# A lower bound that keeps the on-site repulsion, by freezing one spin at a time: the out-of-plane π electrons of the molecule B=C=C=NB with its C2–C3 bond stretched to 2.15 Å

The molecule C₂H₃B₂N (SMILES B=C=C=NB, with its heavy atoms numbered from the left), with its C2–C3 bond stretched from 1.28 to 2.15 Å. Bond lengths in Å: B1–C2 1.36; C3–N 1.20. We keep 4 electrons in 5 atom-centred combinations of RHF/6-31G* orbitals, and freeze the other 28. They are 1 = p(B1), 2 = p(C2), 3 = p(C3), 4 = p(N), 5 = p(B5). Only the Coulomb integrals (pp|qq) are kept, and the mean field of the others is included in h.

H = Σ h_pq E_pq + ½ Σ (pq|rs) (E_pq E_rs − δ_qr E_ps), where E_pq = a†_p↑ a_q↑ + a†_p↓ a_q↓. It is defined by these rounded integrals, in units of 10 millihartree, with h_pq = h_qp and (pq|rs) = (qp|rs) = (rs|pq). Any others are zero.
h11 = −71, h22 = −106, h33 = −114, h44 = −136, h55 = −70, h12 = −14, h13 = 1, h23 = −5, h24 = 2, h34 = −18, h35 = 2, h45 = −14
(11|11) = 50, (11|22) = 31, (11|33) = 15, (11|44) = 11, (11|55) = 8, (22|22) = 61, (22|33) = 23, (22|44) = 16, (22|55) = 11, (33|33) = 64, (33|44) = 37, (33|55) = 19, (44|44) = 76, (44|55) = 32, (55|55) = 49

Proved bounds are rounded outwards, gaps and percentages come from the printed bounds, and a number after “at most” is rounded up. Means, estimates and other approximate numbers below are rounded one at a time, so a list of them can miss its exact total in the last digit, and one that shows as zero may just be small.

The aim is to bound the lowest energy E of 4 electrons from below, by an argument whose matrices have only one row for each orbital. Write n1 = E_11, T12 = E_12 + E_21 and so on, and |A|² = A†A.

## A trial state

For an upper bound use a Gutzwiller state ψ. Start from the determinant with these molecular orbitals, given as unnormalized combinations of orbitals 1 to 5:
two electrons in each of (−2, −2, 31, 50, 14) and (18, 25, 4, −1, −1)
Expand it in occupations of the original orbitals, and multiply each term by g_p for every doubly occupied p, with g = (0.6, 0.8, 0.6, 0.8, 0.75).
Summing exactly over its 100 determinants gives, for the occupations and the main hops,
⟨n1⟩ ≈ 0.68, ⟨n2⟩ ≈ 1.28, ⟨n3⟩ ≈ 0.58, ⟨n4⟩ ≈ 1.31, ⟨n5⟩ ≈ 0.14, ⟨T12⟩ ≈ 1.77, ⟨T23⟩ ≈ 0.35, ⟨T34⟩ ≈ 1.61, ⟨T45⟩ ≈ 0.83
The one-electron part of H has the mean −505.74 and the repulsion 157.85, both rounded up, so E ≤ −347.89.

## Dropping the fluctuations

Measure the charges from round values near their means, δn = n − (0.7, 1.3, 0.6, 1.3, 0.1), and let W = ½ Σ (pp|qq) δn_p δn_q, summed over all p and q. Then
H − W = −265.43 + 3.4 n1 + 0.2 n2 − 17.2 n3 − 21.3 n4 − 16.7 n5 − 14 T12 + T13 − 5 T23 + 2 T24 − 18 T34 + 2 T35 − 14 T45
Call the matrix of this one-electron operator F. Its eigenvalues, rounded down and checked exactly, are −41.25, −19.57, −12.17, 4.39 and 16.98. The Coulomb matrix (pp|qq) is positive definite, so dropping W and filling the lowest levels gives Onsager's bound, E ≥ −265.43 − 2·41.25 − 2·19.57 = −387.07.

That is about 39.18 below the upper bound, and ⟨W⟩ in ψ accounts for 21.66 of it, because hopping keeps the charges fluctuating:
⟨δn1²⟩ ≈ 0.32, ⟨δn2²⟩ ≈ 0.33, ⟨δn3²⟩ ≈ 0.32, ⟨δn4²⟩ ≈ 0.35, ⟨δn5²⟩ ≈ 0.12

## How much on-site repulsion can be kept

The next argument can handle on-site terms ½ u_p δn_p², so take as much of them out of W as leaves the rest a sum of squares. Then Σ u_p c_p² can't exceed Σ (pp|qq) c_p c_q for any charges c that add up to zero. The tightest limits from moving one charge between two orbitals, along with the tightest for each orbital, are
u1 + u2 ≤ 49, u3 + u4 ≤ 66, u3 + u5 ≤ 75, u4 + u5 ≤ 61
Each unit of u_p gains about ½ ⟨δn_p²⟩, and the estimates here use unrounded values. Equal values can go up to about 24.0, for an estimated gain of 17.4. By this estimate, it is better to spend where the fluctuation is largest for its coefficient in these limits. Within the limits from every possible c, we maximize a weighted sum of the √(u_p + ū), where ū is the limit for equal values. We try weighting by the fluctuations, and then by how fast each u_p raises the next argument's bound, and keep the u with the higher bound. Tuning numerically gives
u = (24, 23, 28, 25, 27), with an estimated gain of 18.2.
With these values, the rest of W is smallest on a pattern of charges near c = (−3, 3, −1, 0, 1), which gives the limit 9 u1 + 9 u2 + u3 + u5 ≤ 486.
The δn add up to zero, so eliminate δn5 from W′ = W − ½ Σ u_p δn_p² and complete the square in each of the others in turn. The weights are about 16, 0.94, 3.3 and 0.63, all positive, so W′ ≥ 0, and dropping it leaves a Hubbard model.

## Freezing one spin at a time

Let z_p = n_p − 1 and s_pσ = 2 a†_pσ a_pσ − 1, which is ±1. Then ½ u_p z_p² = Δ_p (1 + s_p↑ s_p↓), with Δ = u/4. Following Langer and Mattis, give half of this interaction to each spin. The up electrons then move in a potential ±Δ_p that the down electrons set:
K↑ = Σ M_pq (a†_p↑ a_q↑ − ½ δ_pq), with M_pq = f_pq + δ_pq Δ_p s_p↓,
and likewise for K↓. Off the diagonal, f = F. On it, f_pp = F_pp − u_p z̄_p − μ − v_p, where z̄ = z − δn is roughly the mean of z, and μ is a chemical potential, which is tuned, and usually puts zero between the filled and empty eigenvalues of f, or near a half-filled one. The terms v_p z_p are held back to cancel ones that the squares will produce, so v is adjusted to match those, both before and after the squares are rounded. Take
Δ = (6, 5.75, 7, 6.25, 6.75)
z̄ = (−0.3, 0.3, −0.4, 0.3, −0.9)
μ = −12
v = (3.5, −0.3, 2.2, −2.9, 4.9)
Then f has the diagonal (19.1, 5.6, 3.8, −13.9, 14.7). The constant gains tr F + Σ Δ + ½ Σ u z̄² + μ Σ z, and becomes −265.43 − 51.6 + 31.75 + 16.415 + 12 = −256.865. So
H ≥ K↑ + K↓ − 256.865 + 3.5 z1 − 0.3 z2 + 2.2 z3 − 2.9 z4 + 4.9 z5

For two vectors χ and φ, let C = Σ χ_p a_p↑ and B = Σ (Mφ)_p a_p↑. The s_p↓ commute with every a_q↑, so B†B + BB† is just |Mφ|², and the terms with six fermion operators cancel between these two squares:
|wC + B|² + |wC† − B†|² = w² |χ|² + |Mφ|² + w ([C†, B] + [B†, C])
If the χ and φ run over dual bases, the commutators add up to 4K↑. Since s² = 1, |Mφ|² = φ·Qφ + 2 Σ Δ_p φ_p (fφ)_p s_p↓, where Q = f² + Δ². So, dividing by 4w and adding the two spins,
K↑ + K↓ ≥ −Σ (w |χ|² + φ·Qφ/w)/2 − Σ r_p z_p, with r_p = Δ_p Σ φ_p (fφ)_p/w,
where the unlabelled sums run over the basis, and each member has its own w > 0. Call the first sum the cost. The lower triangle of Q, rounded, is
1: 598
2: −351, 289
3: 93, −97, 417
4: −46, 73, 144, 756
5: 2, −38, 289, −47, 462

## Choosing the basis

The simplest choice makes χ = φ each orbital in turn, with w = √Q_pp. The cost is then about 24.5 + 17.0 + 20.4 + 27.5 + 21.5 = 110.9, which would give about −367.8 if the terms in z still cancelled. That wastes the off-diagonal part of Q. Replacing the basis vector φ⁽ᵏ⁾ by φ⁽ᵏ⁾ − x φ⁽ʲ⁾, and χ⁽ʲ⁾ by χ⁽ʲ⁾ + x χ⁽ᵏ⁾, keeps the bases dual. To second order it is best at x = Q_jk/(w_j (w_j + w_k)), where it gains Q_jk²/(2 w_j w_k (w_j + w_k)). These are the pairs with a Q_jk that is not rounded to zero, or the twelve largest if there are more, worked out from the unrounded Q.

| j, k | x | estimated gain |
| --- | --- | --- |
| 1, 2 | −0.35 | 3.57 |
| 1, 3 | 0.08 | 0.19 |
| 1, 4 | −0.04 | 0.03 |
| 1, 5 | 0.00 | 0.00 |
| 2, 3 | −0.15 | 0.36 |
| 2, 4 | 0.10 | 0.13 |
| 2, 5 | −0.06 | 0.05 |
| 3, 4 | 0.15 | 0.38 |
| 3, 5 | 0.34 | 2.27 |
| 4, 5 | −0.04 | 0.04 |

No basis can bring the cost below the trace of √Q, which is about 101.6. That is reached when Σ w χχᵀ = √Q, so take the χ from completing squares in √Q, which to first order gives the x above. We choose the basis before the last adjustment of v, and so with a Q slightly different from the one shown. The dual vectors φ form a triangular matrix. Round it to one decimal, move entries below its diagonal by 0.1 where that lowers the cost, and drop those that gain almost nothing. The χ are then the exact duals of the φ, and are shown rounded. Each w is near √(φ·Qφ/|χ|²), and each cost (w |χ|² + φ·Qφ/w)/2 is rounded up.

| φ | χ | φ·Qφ | w | cost |
| --- | --- | --- | --- | --- |
| (1, 0, 0, 0, 0) | (1, −0.4, 0.08, −0.064, −0.062) | 598 | 23 | 26.51 |
| (0.4, 1, 0, 0, 0) | (0, 1, −0.2, 0.16, −0.1) | 104.4 | 9.9 | 10.6 |
| (0, 0.2, 1, 0, 0) | (0, 0, 1, 0.2, 0.38) | 390 | 18 | 21.5 |
| (0, −0.2, −0.2, 1, 0) | (0, 0, 0, 1, −0.1) | 690 | 26 | 26.4 |
| (0.1, 0, −0.4, 0.1, 1) | (0, 0, 0, 0, 1) | 282 | 17 | 16.8 |

They give r ≈ (3.49, −0.33, 2.25, −2.87, 4.96). Since |z_p| ≤ 1, what is left of Σ (v_p − r_p) z_p is at least −0.18. Hence
E ≥ −256.865 − 26.51 − 10.6 − 21.5 − 26.4 − 16.8 − 0.18 = −358.855
which closes 72% of the gap between Onsager's bound and the upper bound.

## Where the slack is

The lower bound is at most 10.97 below the upper bound. Evaluating each nonnegative part in ψ shows where that slack lies.

| part | slack |
| --- | --- |
| W′, the repulsion that was dropped | 3.42 |
| the squares of the first row | 1.16 |
| the squares of the second row | 1.52 |
| the squares of the third row | 0.66 |
| the squares of the fourth row | 0.76 |
| the squares of the fifth row | 3.15 |
| rounding, and the leftover terms in z | 0.28 |
| rounding of the total and of the rows above | 0.02 |

## Result

So, rounding outwards, −358.86 ≤ E ≤ −347.89 is proved for this Hamiltonian. The window is 10.97 wide (about 110 millihartree). Diagonalizing in floating point gives E ≈ −347.99, which isn't part of the proof.

# The same method for the π electrons of the molecule CNC(=O)C=O

The molecule C₃H₅NO₂ (SMILES CNC(=O)C=O, with its heavy atoms numbered from the left). Bond lengths in Å: N–C3 1.34; C3–O4 1.21; C5–O6 1.20. We keep 6 electrons in 5 atom-centred combinations of RHF/6-31G orbitals, and freeze the other 40. They are 1 = p(N), 2 = p(C3), 3 = p(O4), 4 = p(C5), 5 = p(O6). Only the Coulomb integrals (pp|qq) are kept, and the mean field of the others is included in h.

H = Σ h_pq E_pq + ½ Σ (pq|rs) (E_pq E_rs − δ_qr E_ps), where E_pq = a†_p↑ a_q↑ + a†_p↓ a_q↓. It is defined by these rounded integrals, in units of 10 millihartree, with h_pq = h_qp and (pq|rs) = (qp|rs) = (rs|pq). Any others are zero.
h11 = −197, h22 = −197, h33 = −192, h44 = −171, h55 = −182, h12 = −15, h13 = 3, h15 = −1, h23 = −18, h24 = −11, h25 = 1, h34 = 1, h45 = −17
(11|11) = 69, (11|22) = 34, (11|33) = 22, (11|44) = 21, (11|55) = 19, (22|22) = 66, (22|33) = 37, (22|44) = 31, (22|55) = 21, (33|33) = 81, (33|44) = 21, (33|55) = 15, (44|44) = 65, (44|55) = 37, (55|55) = 82

The aim is to bound the lowest energy E of 6 electrons from below, by an argument whose matrices have only one row for each orbital.

## A trial state

For an upper bound use a Gutzwiller state ψ. Start from the determinant with these molecular orbitals, given as unnormalized combinations of orbitals 1 to 5:
two electrons in each of (−2, 21, 50, 3, −2), (0, 4, −1, 22, 50) and (50, 13, −5, 2, −2)
Expand it in occupations of the original orbitals, and multiply each term by g_p for every doubly occupied p, with g = (0.6, 0.9, 0.5, 0.95, 0.4).
Summing exactly over its 100 determinants gives, for the occupations and the main hops,
⟨n1⟩ ≈ 1.75, ⟨n2⟩ ≈ 0.83, ⟨n3⟩ ≈ 1.41, ⟨n4⟩ ≈ 0.78, ⟨n5⟩ ≈ 1.22, ⟨T12⟩ ≈ 1.04, ⟨T23⟩ ≈ 1.54, ⟨T24⟩ ≈ 0.37, ⟨T45⟩ ≈ 1.73
The one-electron part of H has the mean −1215.14 and the repulsion 440.95, both rounded up, so E ≤ −774.19.

## Dropping the fluctuations

Measure the charges from round values near their means, δn = n − (1.8, 0.8, 1.4, 0.8, 1.2), and let W = ½ Σ (pp|qq) δn_p δn_q, summed over all p and q. Then
H − W = −633.48 − 9.7 n1 − 14.2 n2 − 15.1 n3 − 15.1 n4 − 23 n5 − 15 T12 + 3 T13 − T15 − 18 T23 − 11 T24 + T25 + T34 − 17 T45
Its eigenvalues, rounded down and checked exactly, are −41.29, −32.57, −14.83, −3.46 and 15.03. The Coulomb matrix (pp|qq) is positive definite, so dropping W and filling the lowest levels gives Onsager's bound, E ≥ −633.48 − 2·41.29 − 2·32.57 − 2·14.83 = −810.86.

That is about 36.67 below the upper bound, and ⟨W⟩ in ψ accounts for 28.17 of it, because hopping keeps the charges fluctuating:
⟨δn1²⟩ ≈ 0.20, ⟨δn2²⟩ ≈ 0.40, ⟨δn3²⟩ ≈ 0.31, ⟨δn4²⟩ ≈ 0.30, ⟨δn5²⟩ ≈ 0.29

## How much on-site repulsion can be kept

The next argument can handle on-site terms ½ u_p δn_p², so take as much of them out of W as leaves the rest a sum of squares. Then Σ u_p c_p² can't exceed Σ (pp|qq) c_p c_q for any charges c that add up to zero. The tightest limits from moving one charge between two orbitals, along with the tightest for each orbital, are
u1 + u2 ≤ 67, u2 + u3 ≤ 73, u2 + u4 ≤ 69, u4 + u5 ≤ 73
W is smallest on a pattern of charges near c = (−1, 3, −1, −2, 1), which gives the limit u1 + 9 u2 + u3 + 4 u4 + u5 ≤ 410.
Equal values can go up to about 25.6, for an estimated gain of 19.1. Tuning numerically gives
u = (45, 13, 57, 28, 36), with an estimated gain of 25.3.
With these values, the rest of W is smallest on a pattern of charges near c = (−1, 2, −1, −2, 2), which gives the limit u1 + 4 u2 + u3 + 4 u4 + 4 u5 ≤ 418.
The δn add up to zero, so eliminate δn5 from W′ = W − ½ Σ u_p δn_p² and complete the square in each of the others in turn. The weights are about 16, 3.5, 0.49 and 0.64, all positive, so W′ ≥ 0, and dropping it leaves a Hubbard model.

## Freezing one spin at a time

Take
Δ = (11.25, 3.25, 14.25, 7, 9)
z̄ = (0.8, −0.2, 0.4, −0.2, 0.2)
μ = −15
v = (−8, 1.1, −6.6, 1.6, −3.8)
Then f has the diagonal (−22.7, 2.3, −16.3, 3.9, −11.4). The constant gains tr F + Σ Δ + ½ Σ u z̄² + μ Σ z, and becomes −633.48 − 77.1 + 44.75 + 20.5 − 15 = −660.33. So
H ≥ K↑ + K↓ − 660.33 − 8 z1 + 1.1 z2 − 6.6 z3 + 1.6 z4 − 3.8 z5

The lower triangle of Q, rounded, is
1: 877
2: 251, 687
3: 153, 196, 803
4: 185, −103, 186, 475
5: 19, 193, −38, 117, 502

## Choosing the basis

The simplest choice makes χ = φ each orbital in turn, with w = √Q_pp. The cost is then about 29.6 + 26.2 + 28.3 + 21.8 + 22.4 = 128.3, which would give about −788.6 if the terms in z still cancelled. That wastes the off-diagonal part of Q. These are the pairs with a Q_jk that is not rounded to zero, or the twelve largest if there are more, worked out from the unrounded Q.

| j, k | x | estimated gain |
| --- | --- | --- |
| 1, 2 | 0.15 | 0.73 |
| 1, 3 | 0.09 | 0.24 |
| 1, 4 | 0.12 | 0.52 |
| 1, 5 | 0.01 | 0.01 |
| 2, 3 | 0.14 | 0.47 |
| 2, 4 | −0.08 | 0.19 |
| 2, 5 | 0.15 | 0.65 |
| 3, 4 | 0.13 | 0.56 |
| 3, 5 | −0.03 | 0.02 |
| 4, 5 | 0.12 | 0.31 |

No basis can bring the cost below the trace of √Q, which is about 123.5. That is reached when Σ w χχᵀ = √Q, so take the χ from completing squares in √Q, which to first order gives the x above.

| φ | χ | φ·Qφ | w | cost |
| --- | --- | --- | --- | --- |
| (1, 0, 0, 0, 0) | (1, 0.2, 0.04, 0.168, −0.03) | 877 | 29 | 30.65 |
| (−0.2, 1, 0, 0, 0) | (0, 1, 0.2, −0.16, 0.148) | 621.5 | 24 | 26 |
| (0, −0.2, 1, 0, 0) | (0, 0, 1, 0.2, −0.06) | 752 | 27 | 28.02 |
| (−0.2, 0.2, −0.2, 1, 0) | (0, 0, 0, 1, 0.2) | 357 | 19 | 19.28 |
| (0.1, −0.2, 0.1, −0.2, 1) | (0, 0, 0, 0, 1) | 400 | 20 | 20 |

They give r ≈ (−7.935, 1.046, −6.564, 1.636, −3.735). Since |z_p| ≤ 1, what is left of Σ (v_p − r_p) z_p is at least −0.26. Hence
E ≥ −660.33 − 30.65 − 26 − 28.02 − 19.28 − 20 − 0.26 = −784.54
which closes 72% of the gap between Onsager's bound and the upper bound.

## Where the slack is

The lower bound is at most 10.35 below the upper bound.

| part | slack |
| --- | --- |
| W′, the repulsion that was dropped | 2.87 |
| the squares of the first row | 2.79 |
| the squares of the second row | 1.05 |
| the squares of the third row | 2.17 |
| the squares of the fourth row | 0.53 |
| the squares of the fifth row | 0.72 |
| rounding, and the leftover terms in z | 0.21 |
| rounding of the total and of the rows above | 0.01 |

## Result

So −784.54 ≤ E ≤ −774.19 is proved for this Hamiltonian. The window is 10.35 wide (about 104 millihartree). Diagonalizing in floating point gives E ≈ −774.35, which isn't part of the proof.

# The same method for the π electrons of the molecule CNC(=O)C=O with its N–C3 bond stretched to 2.40 Å

The molecule C₃H₅NO₂ (SMILES CNC(=O)C=O, with its heavy atoms numbered from the left), with its N–C3 bond stretched from 1.34 to 2.40 Å. Bond lengths in Å: C3–O4 1.21; C5–O6 1.20. We keep 6 electrons in 5 atom-centred combinations of RHF/6-31G orbitals, and freeze the other 40. They are 1 = p(N), 2 = p(C3), 3 = p(O4), 4 = p(C5), 5 = p(O6). Only the Coulomb integrals (pp|qq) are kept, and the mean field of the others is included in h.

H = Σ h_pq E_pq + ½ Σ (pq|rs) (E_pq E_rs − δ_qr E_ps), where E_pq = a†_p↑ a_q↑ + a†_p↓ a_q↓. It is defined by these rounded integrals, in units of 10 millihartree, with h_pq = h_qp and (pq|rs) = (qp|rs) = (rs|pq). Any others are zero.
h11 = −168, h22 = −173, h33 = −183, h44 = −163, h55 = −175, h12 = −2, h13 = 1, h23 = −17, h24 = −11, h25 = 1, h34 = 1, h45 = −17
(11|11) = 65, (11|22) = 21, (11|33) = 16, (11|44) = 16, (11|55) = 16, (22|22) = 65, (22|33) = 37, (22|44) = 31, (22|55) = 21, (33|33) = 83, (33|44) = 21, (33|55) = 15, (44|44) = 65, (44|55) = 37, (55|55) = 83

The aim is to bound the lowest energy E of 6 electrons from below, by an argument whose matrices have only one row for each orbital.

## A trial state

For an upper bound use a Gutzwiller state ψ. Start from the determinant with these molecular orbitals, given as unnormalized combinations of orbitals 1 to 5:
two electrons in each of (0, 22, 50, 3, −3), (0, 5, −1, 23, 50) and (50, 3, −2, 0, −1)
Expand it in occupations of the original orbitals, and multiply each term by g_p for every doubly occupied p, with g = (0.9, 0.9, 0.45, 0.95, 0.4).
Summing exactly over its 100 determinants gives, for the occupations and the main hops,
⟨n1⟩ ≈ 1.99, ⟨n2⟩ ≈ 0.74, ⟨n3⟩ ≈ 1.28, ⟨n4⟩ ≈ 0.80, ⟨n5⟩ ≈ 1.19, ⟨T23⟩ ≈ 1.73, ⟨T24⟩ ≈ 0.40, ⟨T45⟩ ≈ 1.73
The one-electron part of H has the mean −1098.87 and the repulsion 386.25, both rounded up, so E ≤ −712.62.

## Dropping the fluctuations

Measure the charges from round values near their means, δn = n − (2, 0.7, 1.3, 0.8, 1.2), and let W = ½ Σ (pp|qq) δn_p δn_q, summed over all p and q. Then
H − W = −581.05 − 3 n1 − 19.9 n2 − 23.9 n3 − 18.1 n4 − 21.1 n5 − 2 T12 + T13 − 17 T23 − 11 T24 + T25 + T34 − 17 T45
Its eigenvalues, rounded down and checked exactly, are −42.85, −34.52, −10.23, −2.94 and 4.52. The Coulomb matrix (pp|qq) is positive definite, so dropping W and filling the lowest levels gives Onsager's bound, E ≥ −581.05 − 2·42.85 − 2·34.52 − 2·10.23 = −756.25.

That is about 43.63 below the upper bound, and ⟨W⟩ in ψ accounts for 22.88 of it, because hopping keeps the charges fluctuating:
⟨δn1²⟩ ≈ 0.01, ⟨δn2²⟩ ≈ 0.32, ⟨δn3²⟩ ≈ 0.30, ⟨δn4²⟩ ≈ 0.30, ⟨δn5²⟩ ≈ 0.29

## How much on-site repulsion can be kept

The next argument can handle on-site terms ½ u_p δn_p², so take as much of them out of W as leaves the rest a sum of squares. Then Σ u_p c_p² can't exceed Σ (pp|qq) c_p c_q for any charges c that add up to zero. The tightest limits from moving one charge between two orbitals, along with the tightest for each orbital, are
u1 + u2 ≤ 88, u2 + u3 ≤ 74, u2 + u4 ≤ 68, u4 + u5 ≤ 74
W is smallest on a pattern of charges near c = (0, 2, −1, −2, 1), which gives the limit 4 u2 + u3 + 4 u4 + u5 ≤ 280.
Equal values can go up to about 27.3, for an estimated gain of 16.6. Tuning numerically gives
u = (54, 16, 54, 24, 44), with an estimated gain of 20.8.
With these values, the rest of W is smallest on a pattern of charges near c = (−1, 1, 0, −2, 2), which gives the limit u1 + u2 + 4 u4 + 4 u5 ≤ 344.
The δn add up to zero, so eliminate δn5 from W′ = W − ½ Σ u_p δn_p² and complete the square in each of the others in turn. The weights are about 9.0, 8.3, 0.38 and 0.20, all positive, so W′ ≥ 0, and dropping it leaves a Hubbard model.

## Freezing one spin at a time

Take
Δ = (13.5, 4, 13.5, 6, 11)
z̄ = (1, −0.3, 0.3, −0.2, 0.2)
μ = −19
v = (−12.1, 0.9, −6.1, 1.1, −3.5)
Then f has the diagonal (−25.9, 3, −15, 4.6, −7.4). The constant gains tr F + Σ Δ + ½ Σ u z̄² + μ Σ z, and becomes −581.05 − 86 + 48 + 31.51 − 19 = −606.54. So
H ≥ K↑ + K↓ − 606.54 − 12.1 z1 + 0.9 z2 − 6.1 z3 + 1.1 z4 − 3.5 z5

The lower triangle of Q, rounded, is
1: 858
2: 29, 440
3: −7, 191, 698
4: 23, −118, 177, 468
5: −2, 183, −34, 37, 466

## Choosing the basis

The simplest choice makes χ = φ each orbital in turn, with w = √Q_pp. The cost is then about 29.3 + 21.0 + 26.4 + 21.6 + 21.6 = 119.9, which would give about −726.4 if the terms in z still cancelled. That wastes the off-diagonal part of Q. These are the pairs with a Q_jk that is not rounded to zero, or the twelve largest if there are more, worked out from the unrounded Q.

| j, k | x | estimated gain |
| --- | --- | --- |
| 1, 2 | 0.02 | 0.01 |
| 1, 3 | 0.00 | 0.00 |
| 1, 4 | 0.02 | 0.01 |
| 1, 5 | 0.00 | 0.00 |
| 2, 3 | 0.19 | 0.69 |
| 2, 4 | −0.13 | 0.36 |
| 2, 5 | 0.20 | 0.87 |
| 3, 4 | 0.14 | 0.57 |
| 3, 5 | −0.03 | 0.02 |
| 4, 5 | 0.04 | 0.03 |

No basis can bring the cost below the trace of √Q, which is about 116.3. That is reached when Σ w χχᵀ = √Q, so take the χ from completing squares in √Q, which to first order gives the x above.

| φ | χ | φ·Qφ | w | cost |
| --- | --- | --- | --- | --- |
| (1, 0, 0, 0, 0) | (1, 0, 0, 0, 0) | 858 | 29 | 29.3 |
| (0, 1, 0, 0, 0) | (0, 1, 0.2, −0.16, 0.264) | 440 | 20 | 22.36 |
| (0, −0.2, 1, 0, 0) | (0, 0, 1, 0.2, −0.08) | 639.5 | 25 | 25.87 |
| (0, 0.2, −0.2, 1, 0) | (0, 0, 0, 1, 0.1) | 380.7 | 19 | 19.62 |
| (0, −0.3, 0.1, −0.1, 1) | (0, 0, 0, 0, 1) | 371.3 | 19 | 19.28 |

They give r ≈ (−12.06, 0.90, −6.10, 1.14, −3.47). Since |z_p| ≤ 1, what is left of Σ (v_p − r_p) z_p is at least −0.11. Hence
E ≥ −606.54 − 29.3 − 22.36 − 25.87 − 19.62 − 19.28 − 0.11 = −723.08
which closes 76% of the gap between Onsager's bound and the upper bound.

## Where the slack is

The lower bound is at most 10.46 below the upper bound.

| part | slack |
| --- | --- |
| W′, the repulsion that was dropped | 2.13 |
| the squares of the first row | 4.65 |
| the squares of the second row | 0.58 |
| the squares of the third row | 1.43 |
| the squares of the fourth row | 0.82 |
| the squares of the fifth row | 0.74 |
| rounding, and the leftover terms in z | 0.10 |
| rounding of the total and of the rows above | 0.01 |

## Result

So −723.08 ≤ E ≤ −712.62 is proved for this Hamiltonian. The window is 10.46 wide (about 105 millihartree). Diagonalizing in floating point gives E ≈ −712.80, which isn't part of the proof.